Local energies for the quantum dimer model on a graph of eight sites and 21 bonds

The bonds ⟨ij⟩ are 1–2, 1–3, 1–4, 1–5, 1–6, 2–3, 2–5, 2–6, 2–7, 3–4, 3–6, 3–7, 4–5, 4–6, 4–7, 4–8, 5–6, 5–7, 5–8, 6–7, 7–8. The states are the coverings of all sites by disjoint bonds. Each way of re-pairing two dimers has amplitude −t, and adds v to the energy of the covering that allows it. Enclose the lowest eigenvalue E₀ for
  (a) t = 1; v = 0
  (b) t = 1; v = −2

Bounds are rounded outwards (lower ones down, upper ones up). Percentages come from the rounded numbers as printed.

(a) No off-diagonal element is positive, so by Perron–Frobenius some ground state is nonnegative and has every symmetry. Up to the site permutations (1 2 3)(4 5 7) and (1 2)(4 7), the amplitudes (with their weights) are ψ₁ on [1–2 3–4 5–6 7–8] (6), ψ₂ on [1–2 3–4 5–8 6–7] (6), ψ₃ on [1–2 3–6 4–5 7–8] (6), ψ₄ on [1–2 3–6 4–7 5–8] (3), ψ₅ on [1–4 2–5 3–6 7–8] (6), ψ₆ on [1–4 2–7 3–6 5–8] (3). The weight w counts the configurations that share an amplitude. H is symmetric for the squared norm Σ wψ², and ⟨H⟩ = Σ wψ(Hψ)/Σ wψ². On the amplitudes, H acts as
  (Hψ)₁ = −ψ₁ − 2ψ₂ − ψ₃ − ψ₅ − ψ₆
  (Hψ)₂ = −2ψ₁ − ψ₂ − ψ₄ − ψ₅
  (Hψ)₃ = −ψ₁ − 2ψ₃ − 2ψ₄ − ψ₅
  (Hψ)₄ = −2ψ₂ − 4ψ₃ − ψ₆
  (Hψ)₅ = −ψ₁ − ψ₂ − ψ₃ − 2ψ₆
  (Hψ)₆ = −2ψ₁ − ψ₄ − 4ψ₅
The row sums are −6, −5, −6, −7, −5, −7, so E₀ ≥ −7 (Gershgorin).

For any positive ψ, the lowest level is a weighted average of the entry-by-entry ratios Hψ/ψ, as the overlap of ψ with that nonnegative ground state shows. So the least ratio is a lower bound (Barta), while ⟨H⟩ is an upper bound. ψ = (4, 3, 4, 5, 3, 4) gives Hψ = (−21, −19, −25, −26, −19, −25), with ratios of about −5.25, −6.33, −6.25, −5.2, −6.33, −6.25. The least gives E₀ ≥ −19/3 ≥ −6.3334, and ⟨H⟩ = (−504 − 342 − 600 − 390 − 342 − 300)/(96 + 54 + 96 + 75 + 54 + 48) = −826/141 ≤ −5.8581.

ψ = (8, 7, 9, 10, 7, 9) gives Hψ = (−47, −40, −53, −59, −42, −54), with ratios of about −5.875, −5.71, −5.89, −5.9, −6, −6. The least gives E₀ ≥ −6, and ⟨H⟩ = (−2256 − 1680 − 2862 − 1770 − 1764 − 1458)/(384 + 294 + 486 + 300 + 294 + 243) = −3930/667 ≤ −5.8920.

ψ = (58, 49, 65, 72, 52, 67) gives Hψ = (−340, −289, −384, −425, −306, −396), with ratios of about −5.86, −5.90, −5.91, −5.90, −5.88, −5.91. The least gives E₀ ≥ −396/67 ≥ −5.9105, and ⟨H⟩ = (−118320 − 84966 − 149760 − 91800 − 95472 − 79596)/(20184 + 14406 + 25350 + 15552 + 16224 + 13467) ≤ −5.8936.

Hence −5.9105 ≤ E₀ ≤ −5.8936, a gap of 0.29% of the trial energy's depth below the best unsymmetrized configuration (at 0). Numerically (uncertified) E₀ ≈ −5.8937, so the lower bound has over 99% of the slack.

(b) Now
  (Hψ)₁ = −13ψ₁ − 2ψ₂ − ψ₃ − ψ₅ − ψ₆
  (Hψ)₂ = −2ψ₁ − 11ψ₂ − ψ₄ − ψ₅
  (Hψ)₃ = −ψ₁ − 14ψ₃ − 2ψ₄ − ψ₅
  (Hψ)₄ = −2ψ₂ − 4ψ₃ − 14ψ₄ − ψ₆
  (Hψ)₅ = −ψ₁ − ψ₂ − ψ₃ − 10ψ₅ − 2ψ₆
  (Hψ)₆ = −2ψ₁ − ψ₄ − 4ψ₅ − 14ψ₆
The row sums are −18, −15, −18, −21, −15, −21, so E₀ ≥ −21.

ψ = (3, 2, 4, 6, 3, 6) gives Hψ = (−56, −37, −74, −110, −51, −108), with ratios of about −18.67, −18.5, −18.5, −18.33, −17, −18. The least gives E₀ ≥ −56/3 ≥ −18.6667, and ⟨H⟩ = (−1008 − 444 − 1776 − 1980 − 918 − 1944)/(54 + 24 + 96 + 108 + 54 + 108) = −1345/74 ≤ −18.1756.

ψ = (9, 6, 12, 18, 7, 15) gives Hψ = (−163, −109, −220, −327, −127, −274), with ratios of about −18.11, −18.17, −18.33, −18.17, −18.14, −18.27. The least gives E₀ ≥ −55/3 ≥ −18.3334, and ⟨H⟩ = (−8802 − 3924 − 15840 − 17658 − 5334 − 12330)/(486 + 216 + 864 + 972 + 294 + 675) ≤ −18.2172.

ψ = (34, 23, 47, 69, 27, 58) gives Hψ = (−620, −417, −857, −1258, −490, −1057), with ratios of about −18.24, −18.13, −18.23, −18.23, −18.15, −18.22. The least gives E₀ ≥ −310/17 ≥ −18.2353, and ⟨H⟩ = (−126480 − 57546 − 241674 − 260406 − 79380 − 183918)/(6936 + 3174 + 13254 + 14283 + 4374 + 10092) ≤ −18.2181.

Hence −18.2353 ≤ E₀ ≤ −18.2181, a gap of 0.41% of the trial energy's depth below the best unsymmetrized configuration (at −14). Numerically E₀ ≈ −18.2183, so the lower bound has 99% of the slack.